Boundary terms in a cluster bound for the extended Hubbard model on the cross-linked ladder at n = 2/3

Spin-½ electrons move on an infinite one-dimensional lattice with sites A and B in each cell. Each cell's bonds, with the far end's cell offset in brackets, are of three types:
  α (legs): A–A(1), B–B(1), with t = 1, V = 2
  β (rungs): A–B, with t = 1.5, V = 2
  γ (diagonals): A–B(1), B–A(1), with t = −0.3, V = 0.6
Each site has five bonds.

  H = Σ_bonds [−t T_ij + V n_i n_j] + Σ_sites U d_i,

with T_ij = Σ_σ (c†_iσ c_jσ + h.c.), n_i = n_i↑ + n_i↓ and d_i = n_i↑ n_i↓. Here U = 12. There are n = 2/3 electrons per site, or 4/3 per cell, and e is the ground-state energy per site.

Take the cluster A0 B0 A1 B1 A2 B2, with sites numbered 1 to 6 in that order. Sites are named by position, so B1 is site B of cell 1. Which equalities between the means of equivalent operators raise its lower bound on e most, starting from equal weights?

Bounds are rounded outwards (lower ones down, upper ones up). Gaps and percentages come from the printed numbers.

Averaging a ground state over the lattice's symmetries keeps its energy and gives equivalent terms equal means. All sites are equivalent. So if a cluster operator h has the same total coefficient, for each type of term, as one cell of H − μ Σ n_i, then 2e − (4/3)μ = ⟨h⟩, which is at least the lowest level λ of h over all sectors of particle number and Sᶻ. Each bound has its own best μ, and a cluster's means refer to a mixture of the lowest states of h with the right density. The cluster has the bonds α 13 24 35 46, β 12 34 56, γ 14 23 36 45. Equal weights give
  h = −0.5(T_12 + T_13 + T_24 + T_34 + T_35 + T_46 + T_56) + 0.15(T_14 + T_23 + T_36 + T_45) + 4(d_1 + d_2 + d_3 + d_4 + d_5 + d_6) + (n_1 n_3 + n_2 n_4 + n_3 n_5 + n_4 n_6) + (2/3)(n_1 n_2 + n_3 n_4 + n_5 n_6) + 0.3(n_1 n_4 + n_2 n_3 + n_3 n_6 + n_4 n_5) − μ[(1/3)(n_1 + n_2 + n_3 + n_4 + n_5 + n_6)],
and e ≥ 0.0477 at μ ≈ 5.40. The largest sector has 400 states. Some of the means that should agree are (uncertified)
  d_1 0.024, d_3 0.004;
  T_12 0.866, T_34 0.283;
  n_1 n_2 0.717, n_3 n_4 0.039;
  n_1 0.878, n_3 0.243.

Upper bounds come from trial states. Uncorrelated sites, filled at random so as to minimize just the on-site terms, have energy 1.6. A Hartree–Fock state (local spins up to 0.33, a net spin of 0.33 per site) gives e ≤ 0.5812. Matrix-product states of bond dimension 16, 40 and 100 give e ≤ 0.5037, 0.4928 and 0.4897. A gap is the distance from a lower bound to 0.4897, relative to the energy 1.6 − 0.4897 = 1.1103 gained over the uncorrelated sites.

If operators F and G are equivalent in the lattice, a multiple of F − G may be added to h, and the best one forces ⟨F⟩ = ⟨G⟩. Below, operators are averaged over the permutations generated by (1 2)(3 4)(5 6) and (1 5)(2 6). We write S_i for the spin at i, X_ij = Σ_σ (c†_iσ c_jσ + h.c.) n_i,−σ, Y_ij = Σ_σ (c†_iσ c_jσ + h.c.)(n_i,−σ − n_j,−σ)² and R_kij = c†_k↑ c†_k↓ (c_i↓ c_j↑ + c_j↓ c_i↑) + h.c. For the five types of operator whose means disagree most, among simple ones on up to three orbitals, imposing just the most violated relation gives
  Y_12 − Y_34, with mean 0.699: e ≥ 0.1729;
  n_1 n_2 − n_3 n_4, with mean 0.678: e ≥ 0.2358;
  n_1 − n_3, with mean 0.635: e ≥ 0.2743;
  T_12 − T_34, with mean 0.583: e ≥ 0.1245;
  S_3·S_4 − S_1·S_2, with mean 0.517: e ≥ 0.1442.
Each step below makes such trials and keeps the best, reoptimizing all coefficients. An arrow is a translation, and ~ another symmetry.
step | F | G | their sites | ⟨F⟩, ⟨G⟩ before | both after | lower bound | its rise as a share of the starting gap
1 | n_1 | n_3 | A0 → A1 | 0.878, 0.243 | 0.667 | 0.2743 | 51%
2 | n_3 T_12 | n_1 T_34 | A1 A0 B0 ~ A0 A1 B1 | 0.491, 0.221 | 0.383 | 0.3002 | 5.9%
3 | X_31 | X_13 | A1 A0 ~ A0 A1 | 0.216, 0.108 | 0.153 | 0.3232 | 5.2%
4 | n_1 n_3 n_4 | n_1 n_2 n_3 | A0 A1 B1 ~ A0 B0 A1 | 0.184, 0.146 | 0.176 | 0.3365 | 3.0%
5 | X_34 | X_12 | A1 B1 → A0 B0 | 0.084, 0.060 | 0.079 | 0.3394 | 0.7%
6 | R_123 | R_314 | A0 B0 A1 ~ A1 A0 B1 | 0.105, 0.075 | 0.089 | 0.3514 | 2.7%
7 | n_1 T_24 | n_3 T_24 | A0 B0 B1 ~ A1 B0 B1 | 0.516, 0.484 | 0.488 | 0.3542 | 0.6%
8 | n_1 S_2·S_4 | n_3 S_2·S_4 | A0 B0 B1 ~ A1 B0 B1 | −0.043, −0.055 | −0.057 | 0.3568 | 0.6%
9 | R_134 | R_312 | A0 A1 B1 ~ A1 A0 B0 | 0.039, 0.031 | 0.035 | 0.3577 | 0.2%

At step 4 the largest mismatch, 0.064 between Y_34 and Y_12, would have gained 0.0039, against 0.0133 for the one kept. Steps 2, 3, 4, 5, 6, 7, 8 and 9 bring in operators that h did not contain. Rounded to three decimals, the final certificate, at μ = 5.41, adds to h
  2.065(n_1 − n_3) + 0.636(n_3 T_12 − n_1 T_34) + 1.53(X_31 − X_13) − 0.122(n_1 n_3 n_4 − n_1 n_2 n_3) + 1.32(X_34 − X_12) + 1.783(R_123 − R_314) + 0.452(n_1 T_24 − n_3 T_24) + 0.87(n_1 S_2·S_4 − n_3 S_2·S_4) + 0.47(R_134 − R_312).
With 0, 1, 2, … electrons the lowest levels are about 0.00, −3.48, −5.92, −6.448, −6.498, −6.29, −5.36, −1.66, 2.60, 8.00, 14.12, 22.59, 31.16. The proved minimum gives e ≥ [−6.4978 + 5.41 × 4/3]/2 ≥ 0.3577.

Optimizing the weights of H's terms imposes 4 relations and gives 0.3458. Whole families, with P_ij = c†_i↑ c†_i↓ c_j↓ c_j↑ + h.c. and S_ij = ½ c†_i σ c_j + h.c. (σ being the Pauli matrices), add to that:
family | more relations | lower bound | share of that gap closed
+ S_k·S_ij | 3 | 0.3554 | 6.7%
+ R_kij | 3 | 0.3548 | 6.3%
+ n_k S_i·S_j | 3 | 0.3547 | 6.2%
+ n_i d_j | 3 | 0.3475 | 1.2%
+ n_k T_ij | 3 | 0.3472 | 1.0%
+ d_k T_ij | 3 | 0.3471 | 0.9%
+ d_k S_i·S_j | 3 | 0.3471 | 0.9%
+ X_ij | 3 | 0.3467 | 0.6%
+ P_ij | 1 | 0.3464 | 0.4%
+ Y_ij | 1 | 0.3464 | 0.4%
+ n_k n_i n_j | 1 | 0.3463 | 0.3%
+ S_i·S_j | 1 | 0.3461 | 0.2%
+ the families on up to two orbitals together | 10 | 0.3494 | 2.5%
+ the families on up to three orbitals together | 29 | 0.3669 | 15%
The first eight families' largest mismatches at the optimized weights are S_1·S_34 −0.132 against S_3·S_12 −0.158; R_123 0.095 against R_314 0.075; n_1 S_2·S_3 0.016 against n_3 S_1·S_4 −0.002; n_1 d_3 0.002 against n_3 d_1 0.001; n_3 T_24 0.521 against n_1 T_24 0.506; d_3 T_12 0.004 against d_1 T_34 0.003; d_3 S_1·S_2 0.0004 against d_1 S_3·S_4 0.0002; X_34 0.075 against X_12 0.064.
The family d_i d_j, with one relation, gains next to nothing alone and has no row. The last row took 1 s from a warm start, and the nine chosen relations reach 97% of its gain over their starting point.

The gap 0.1228 of the best bound splits among the terms of H by the difference of their uncertified means:
term | coefficient per site | mean in the bound | in the best trial state | part of the gap
d_i | 12 | 0.0155 | 0.0150 | −0.006
T_ij on α bonds | −1 | 0.7655 | 0.4769 | 0.289
n_i n_j on α bonds | 2 | 0.3619 | 0.3774 | 0.031
T_ij on β bonds | −0.75 | 0.6112 | 0.8842 | −0.205
n_i n_j on β bonds | 1 | 0.3563 | 0.3464 | −0.010
T_ij on γ bonds | 0.3 | 0.1931 | 0.2776 | 0.025
n_i n_j on γ bonds | 0.6 | 0.4445 | 0.4425 | −0.001

Result: 0.3669 ≤ e ≤ 0.4897, a gap of 11%. The lower bound comes from adding the families on up to three orbitals together, by a separate certificate that is not shown. The best mean-field energy found, 0.5812, is too high by 0.0915 to 0.2143.